A particle in a polyomino of 19 squares

· A B C D E
· F G H · ·
· I J K · ·
· L M N O ·
P Q R · S ·

A to S are unit squares. Bound the lowest eigenvalue λ of the continuum −∇² in the lettered region, with ψ = 0 on its walls. How is the kinetic energy shared between the directions?

Bounds, including the ranges in percent, are rounded outwards (lower ones down, upper ones up). Gaps and those ranges come from the printed bounds.

Enlarging the region lowers λ, so the enclosing 6×5 box gives λ ≥ π²(1/36 + 1/25) ≥ 0.6689. Rounding it into a disc of the same area 19 also lowers it (Faber–Krahn), so λ ≥ 2.4048²π/19 ≥ 0.9562. Along a wall-to-wall chord of length ℓ, the kinetic energy is at least π²/ℓ² per unit probability. Summed over the axis-parallel chords through a point, 1/ℓ² is 1/25 + 1/25 = 2/25 in A and B; 1/25 + 1/16 = 41/400 in C, L and M; 1/16 + 1/16 = 1/8 in N; 1/25 + 1/9 = 34/225 in F, G, I, J, Q and R; 1/16 + 1/9 = 25/144 in H and K; 1/16 + 1/4 = 5/16 in O; and no less in D, E, P and S. So λ ≥ 2π²/25 ≥ 0.7895.

The inscribed 3×4 rectangle ABCFGHIJKLMN gives λ ≤ 25π²/144 ≤ 1.714. A better trial state mixes the normalized ground states of two rectangles, each extended by zero: u₁ on ABCFGHIJKLMN (3×4, level 1.714) and u₂ on ABFGIJLMQR (2×5, level 2.863). Where they overlap, (∫uᵢuⱼ, ∫∇uᵢ·∇uⱼ) is (0.753, 1.13) for u₁u₂. These are rounded to the safe side, and ψ = 20u₁ + 3u₂ has ∫ψ² ≥ 499.36 and ∫|∇ψ|² ≤ 846.967, so λ ≤ 1.697.

Hersch's method gives each shared edge its own number p, and adds p∫ψ² over that edge to the energy on one side and −p∫ψ² on the other, which changes nothing in total. Each square then separates into intervals with these Robin coefficients at their ends (∞ at walls), and λ is at least the lowest square's level. The table gives each interval's two coefficients and its ground state, with rounded constants and coordinates measured within the square, and adds up the exact levels, each rounded down.

square | x ends: ground state | y ends: ground state | level ≥
A | (∞, −0.62): sin(1.03x) | (−0.83, ∞): sin(0.702(1−y)) | 1.057 + 0.492 = 1.549
B | (0.62, 0.54): cos(1.03x − 0.54) | (−0.83, ∞): sin(0.702(1−y)) | 1.054 + 0.492 = 1.546
C | (−0.54, 2.88): sin(0.660(1−x) + 0.23) | (−0.6, ∞): sin(1.05(1−y)) | 0.435 + 1.108 = 1.543
D | (−2.88, 2.9): sinh(2.88(1−x) + 2.8) | (∞, ∞): sin(πy) | −8.295 + 9.869 = 1.574
E | (−2.9, ∞): sinh(2.88(1−x)) | (∞, ∞): sin(πy) | −8.306 + 9.869 = 1.563
F | (∞, −0.61): sin(1.04x) | (−0.13, 0.83): cos(0.691y + 0.19) | 1.082 + 0.477 = 1.559
G | (0.61, 0.56): cos(1.03x − 0.53) | (−0.13, 0.83): cos(0.691y + 0.19) | 1.063 + 0.477 = 1.540
H | (−0.56, ∞): sin(1.10(1−x)) | (−0.12, 0.6): cos(0.592y + 0.20) | 1.209 + 0.350 = 1.559
I | (∞, −0.6): sin(1.05x) | (0.33, 0.13): cos(0.659y − 0.46) | 1.108 + 0.434 = 1.542
J | (0.6, 0.56): cos(1.03x − 0.53) | (0.4, 0.13): cos(0.701y − 0.52) | 1.055 + 0.492 = 1.547
K | (−0.56, ∞): sin(1.10(1−x)) | (0.23, 0.12): cos(0.581y − 0.38) | 1.209 + 0.337 = 1.546
L | (∞, −0.47): sin(1.20x) | (0.69, −0.33): sin(0.344y + 0.46) | 1.431 + 0.118 = 1.549
M | (0.47, 0.88): cos(1.09x − 0.41) | (1.51, −0.4): sin(0.606y + 0.38) | 1.183 + 0.366 = 1.549
N | (−0.88, 2.16): sinh(0.662(1−x) + 0.32) | (∞, −0.23): sin(1.41y) | −0.439 + 1.985 = 1.546
O | (−2.16, ∞): sinh(2.10(1−x)) | (2.9, ∞): sin(2.44(1−y)) | −4.392 + 5.962 = 1.570
P | (∞, −2.9): sinh(2.88x) | (∞, ∞): sin(πy) | −8.306 + 9.869 = 1.563
Q | (2.9, −0.42): sin(0.822x + 0.28) | (∞, −0.69): sin(0.935y) | 0.676 + 0.874 = 1.550
R | (0.42, ∞): sin(1.80(1−x)) | (∞, −1.51): sinh(1.30y) | 3.240 − 1.696 = 1.544
S | (∞, ∞): sin(πx) | (∞, −2.9): sinh(2.88y) | 9.869 − 8.306 = 1.563

Hence λ ≥ 1.540, set by G. Subdividing tightens this. Each row below uses the optimal p on its grid for the lower bound, and Rayleigh–Ritz with piecewise biquadratic functions for the upper one. Graded parts grow as 1:3:5:… from both ends.

parts per side | numbers p | functions | lower | upper | gap/upper | time
1 | 25 | 51 | 1.547 | 1.599 | 3.3% | 10 ms
2 equal | 126 | 253 | 1.566 | 1.592 | 1.6% | 20 ms
4 equal | 556 | 1113 | 1.577 | 1.589 | 0.76% | 70 ms
8 equal | 2328 | 4657 | 1.5830 | 1.5881 | 0.32% | 0.3 s
8 graded | 2328 | 4657 | 1.5851 | 1.5877 | 0.16% | 0.3 s
16 graded | 9520 | 19041 | 1.58685 | 1.58758 | 0.046% | 1.4 s

The certificate's 1.540 closes 92% of the gap between Faber–Krahn's 0.9562 and the upper bound 1.58758.

Let T be the ground state's kinetic energy along the x axis. Multiplying that term by t is the same as dividing lengths along the axis by √t, and the new level is at most 1.58758 + (t − 1)T.

t | lower | upper | hence
0.25 | 0.74061 | 0.74119 | T ≤ 1.13
0.64 | 1.1882 | 1.1893 | T ≤ 1.11
0.81 | 1.3774 | 1.3785 | T ≤ 1.11
1.21 | 1.8150 | 1.8165 | T ≥ 1.08
1.44 | 2.0633 | 2.0650 | T ≥ 1.08
4 | 4.7276 | 4.7325 | T ≥ 1.04

With 1.58685 ≤ λ ≤ 1.58758, T is 68% to 70% of λ along x (the best trial state has 69.0%).